Vibrational levels v = 0 to 4 of ³⁴S¹H⁻

The ¹Σ⁺ state of ³⁴S¹H⁻, not rotating, is modelled in cm⁻¹ on the whole line by

H = −55.8 d²/dx² + V, V = 31450y² − 200y³ + 1300y⁴ + 500y⁵ + 400y⁶, y = 1 − e⁻ˣ < 1.

Here x = 1.8(r − 1.345) for a bond length r in Å, and the reduced mass 0.97878 u gives the kinetic coefficient K = 55.8. V was fitted to CCSD(T)/def2-TZVPPD energies from 1.08 to 1.90 Å (rms error 1 cm⁻¹ about its unrounded minimum) and made to keep a single well outside that range; the rounded numbers define H.

Enclose the eigenvalues E₀ < … < E₄. Could a single Morse curve have these 5 levels? All claims are about this model, not about experiment.

Bounds, including derived ones and any figure marked "at least", are rounded outwards (lower ones down, upper ones up). Unless stated otherwise, widths and differences come from the printed numbers.

A lower bound on E₄ from a trial function needs one on E₅ first. The Morse curve M = 32000y² − 64 lies under V, since V − M ≈ 64 − 550y² − 200y³ + 1300y⁴ + 500y⁵ + 400y⁶ is never negative for y ≤ 1 (Sturm's theorem). Its levels, 2672.527(v + ½) − 55.8(v + ½)² − 64, are lower bounds by the min–max principle: E₀ ≥ 1258.3, E₁ ≥ 3819.2, E₂ ≥ 6268.5, E₃ ≥ 8606.2, E₄ ≥ 10832.4 and E₅ ≥ 12946.9.

As trial functions take φ_v = exp(−(23.42 − v)x − 23.93e⁻ˣ) L_v^(46.84 − 2v)(47.86e⁻ˣ), with L a Laguerre polynomial. They are the eigenfunctions of a Morse curve close to 31954(y − 0.000418)², and their mean energies ε and variances σ² are rational. Kato's inequalities, ε − σ²/(β − ε) ≤ E_v ≤ ε + σ²/(ε − α) for E_(v−1) ≤ α < ε < β ≤ E_(v+1), pass each level's best bound so far to its neighbour. Going down, the first step is 10861.4497 − 701.90/(12946.9 − 10861.4497) for E₄. Going up from E₀ ≤ 1312.444, the first step is 3856.5024 + 166.9/2544.0584 for E₁.

v | ε | σ² | lower | upper
0 | 1312.4435 | 106.4 | 1312.401 | 1312.444
1 | 3856.5024 | 166.9 | 3856.433 | 3856.568
2 | 6295.7029 | 274.94 | 6295.585 | 6295.816
3 | 8630.5530 | 378.75 | 8630.383 | 8630.716
4 | 10861.4497 | 701.90 | 10861.113 | 10861.765

Lehmann's method uses all functions at once: if (H − λ)(H − 12946.9) is negative on a j-dimensional space, at least j levels lie between λ and 12946.9, and as at most 5 lie below that, E_(5−j) > λ. Take exp(−(19.42 + k)x − 23.93e⁻ˣ) for k = 0, …, N − 1, which span φ₀ to φ₄ at N = 5. With Ritz values from above, the widths, in parts per million of the fundamental (2544 cm⁻¹), are as follows. The first row is the table above, and the others are taken before rounding. Only the first row's time includes optimizing the exponents.

functions | E₀ | E₁ | E₂ | E₃ | E₄ | time
one each | 17 | 53 | 91 | 130 | 260 | 500 ms
N = 5 | 0.21 | 1.3 | 9.5 | 25 | 120 | 7 ms
N = 9 | <0.001 | <0.001 | 0.0014 | 0.0098 | 18 | 8 ms
N = 13 | <0.001 | <0.001 | <0.001 | <0.001 | 0.051 | 10 ms

Combining the same 5 functions divides the width by 81 for E₀, and by 2.2 for E₄. To these digits no ε falls below its level, though only that of φ₀ is an upper bound in general. The best of these enclosures for ³⁴S¹H⁻, rounded outwards, are:

v | E_v | E_v − 2E_(v−1) + E_(v−2)
0 | [1312.4242, 1312.4243] | –
1 | [3856.4734, 3856.4735] | –
2 | [6295.6971, 6295.6972] | [−104.8257, −104.8253]
3 | [8630.5494, 8630.5495] | [−104.3716, −104.3712]
4 | [10861.3599, 10861.3601] | [−104.0420, −104.0415]

A Morse spectrum has equal second differences, so these levels are not one. Extrapolating it from the lowest three gives 6E₂ − 8E₁ + 3E₀ for v = 4. That lies in [10859.6672, 10859.6689], and is too low by at least 1.6 cm⁻¹.

Gaps and ratios use the printed bounds unless stated. Intermediate decimals and uncertified values are each rounded from full precision.